A sum of squares for the transverse-field Ising model on a square

Each site has a spin ½ with Pauli matrices X, Y, Z, and a string is a product of these. Enclose the lowest eigenvalue E₀ of
  (a) H = Z₁Z₂ + Z₁Z₄ + Z₂Z₃ + Z₃Z₄ − X₁ − X₂ − 4X₃ − X₄
  (b) H = −2Z₁Z₂ − 2Z₁Z₄ − 2Z₂Z₃ − 2Z₃Z₄ − X₁ − X₂ − X₃ − X₄

Bounds are rounded outwards (lower ones down, upper ones up). Unless stated otherwise, percentages come from the rounded numbers as printed.

(a) Giving each term its own lowest eigenvalue, E₀ ≥ −11. The aim is to write the energy as a constant plus squares A†A, whose means cannot be negative. H is unchanged by the site permutation (2 4). Average the ground state over the group that this generates, and write ≃ between operators that then have equal means. Then H ≃ 2Z₁Z₂ + 2Z₂Z₃ − X₁ − 2X₂ − 4X₃. In A†A, two strings with real coefficients leave a cross term only if they commute, and a relative factor i reverses that. Take
  A₁ = 2 + 6Z₁Z₂ − 5iY₁Z₂ + 3Z₂Z₄
    A₁†A₁ = 74 + 24Z₁Z₂ + 12Z₂Z₄ − 60X₁ + 36Z₁Z₄ ≃ 74 + 60Z₁Z₂ + 12Z₂Z₄ − 60X₁
  A₂ = 6 + 3Z₁Z₄ − 5X₄ − Z₂Z₄
    A₂² = 71 + 36Z₁Z₄ − 60X₄ − 12Z₂Z₄ − 6Z₁Z₂ ≃ 71 + 30Z₁Z₂ − 60X₂ − 12Z₂Z₄
  A₃ = 2Z₂ + 3Z₄ + 12Z₃ − 10iY₃
    A₃†A₃ = 257 + 12Z₂Z₄ + 48Z₂Z₃ + 72Z₃Z₄ − 240X₃ ≃ 257 + 12Z₂Z₄ + 120Z₂Z₃ − 240X₃
Let W = A₁†A₁ + 2A₂² + A₃†A₃, and compare it with the energy term by term:
operator | coefficient in W | in 60H
Z₁Z₂ | 60 + 2·30 = 120 | 120
Z₂Z₃ | 120 | 120
X₁ | −60 | −60
X₂ | 2·(−60) = −120 | −120
X₃ | −240 | −240
Z₂Z₄ | 12 + 2·(−12) + 12 = 0 | 0
1 | 74 + 2·71 + 257 = 473 | 0
So 60H ≃ W − 473. As ⟨W⟩ ≥ 0, E₀ ≥ −473/60 ≥ −7.8834.

For an upper bound, start from the state with X₁ = X₂ = X₃ = X₄ = 1. With c = cos θ and s = sin θ, U = exp(iθG/2) has U†PU = cP + i·sPG if P anticommutes with G. Apply U in turn for
  G = Z₁Y₄, c₁ = 15/17, s₁ = −8/17
  G = Z₁Y₂, c₂ = 15/17, s₂ = −8/17
  G = Y₃Z₄, c₃ = 24/25, s₃ = −7/25
  G = Z₂Y₃, c₄ = 40/41, s₄ = −9/41
Only products of the fixed strings have nonzero means in the starting state, so ⟨Z₁Z₂⟩ = s₂ = −8/17, ⟨Z₁Z₄⟩ = s₁ = −8/17, ⟨Z₂Z₃⟩ = s₁s₂s₃c₄ + c₃s₄ = −80344/296225, ⟨Z₃Z₄⟩ = s₃c₄ + s₁s₂c₃s₄ = −94744/296225, ⟨X₁⟩ = c₁c₂ = 225/289, ⟨X₂⟩ = c₂c₄ = 600/697, ⟨X₃⟩ = c₃c₄ − s₁s₂s₃s₄ = 273408/296225, ⟨X₄⟩ = c₁c₃ = 72/85. This gives ⟨H⟩ = −8/17 − 8/17 − 80344/296225 − 94744/296225 − 225/289 − 600/697 − 4·(273408/296225) − 72/85 ≤ −7.7105.

Hence −7.8834 ≤ E₀ ≤ −7.7105, a gap of 2.2% of the trial energy's depth below the spectrum's mean (at 0). Numerically (uncertified) E₀ ≈ −7.7779, so the lower bound has 61% of the slack. Of the unrounded lower bound's slack in the ground state, in shares rounded to add up, the squares in turn hold 26%, 38%, 36%.

(b) Term by term, E₀ ≥ −12. H is unchanged by the site permutations (1 2 3 4) and (1 3). Average the ground state over the group that these generate, and write ≃ between operators that then have equal means. Then H ≃ −8Z₁Z₂ − 4X₁. Take
  A₁ = 2Z₂Z₃ − 4X₃ − 4iZ₂Y₃ − iZ₃Y₄
    A₁†A₁ = 37 − 16X₃ − 32Z₂Z₃ + 8Y₃Y₄ ≃ 37 − 16X₁ − 32Z₁Z₂ + 8Y₁Y₂
  A₂ = 4Z₄ − 4Z₃ + iY₃ − iY₄
    A₂†A₂ = 34 − 32Z₃Z₄ − 8X₄ − 8X₃ − 2Y₃Y₄ ≃ 34 − 32Z₁Z₂ − 16X₁ − 2Y₁Y₂
Let W = A₁†A₁ + 4A₂†A₂:
operator | in W | in 20H
Z₁Z₂ | −32 + 4·(−32) = −160 | −160
X₁ | −16 + 4·(−16) = −80 | −80
Y₁Y₂ | 8 + 4·(−2) = 0 | 0
1 | 37 + 4·34 = 173 | 0
So 20H ≃ W − 173. Thus E₀ ≥ −8.65.

For an upper bound, take these blocks side by side (unnormalized, with Z = 1 on ↑):
  7|↑↑⟩ + |↑↓⟩ + |↓↑⟩ on sites 1 and 2, with ⟨X₁⟩ = ⟨X₂⟩ = 14/51, ⟨Z₁⟩ = ⟨Z₂⟩ = 49/51, ⟨Z₁Z₂⟩ = 47/51
  7|↑↑⟩ + |↑↓⟩ + |↓↑⟩ on sites 3 and 4, with ⟨X₃⟩ = ⟨X₄⟩ = 14/51, ⟨Z₃⟩ = ⟨Z₄⟩ = 49/51, ⟨Z₃Z₄⟩ = 47/51
A term's mean is the product of its parts' means in the blocks. This gives ⟨H⟩ = −2·(47/51) − 2·(49/51)·(49/51) − 2·(49/51)·(49/51) − 2·(47/51) − 14/51 − 14/51 − 14/51 − 14/51 ≤ −8.4767.

Hence −8.65 ≤ E₀ ≤ −8.4767, a gap of 2.0% of the trial energy's depth below the spectrum's mean (at 0). Numerically E₀ ≈ −8.5431, so the lower bound has 62% of the slack. The squares hold 90%, 10%.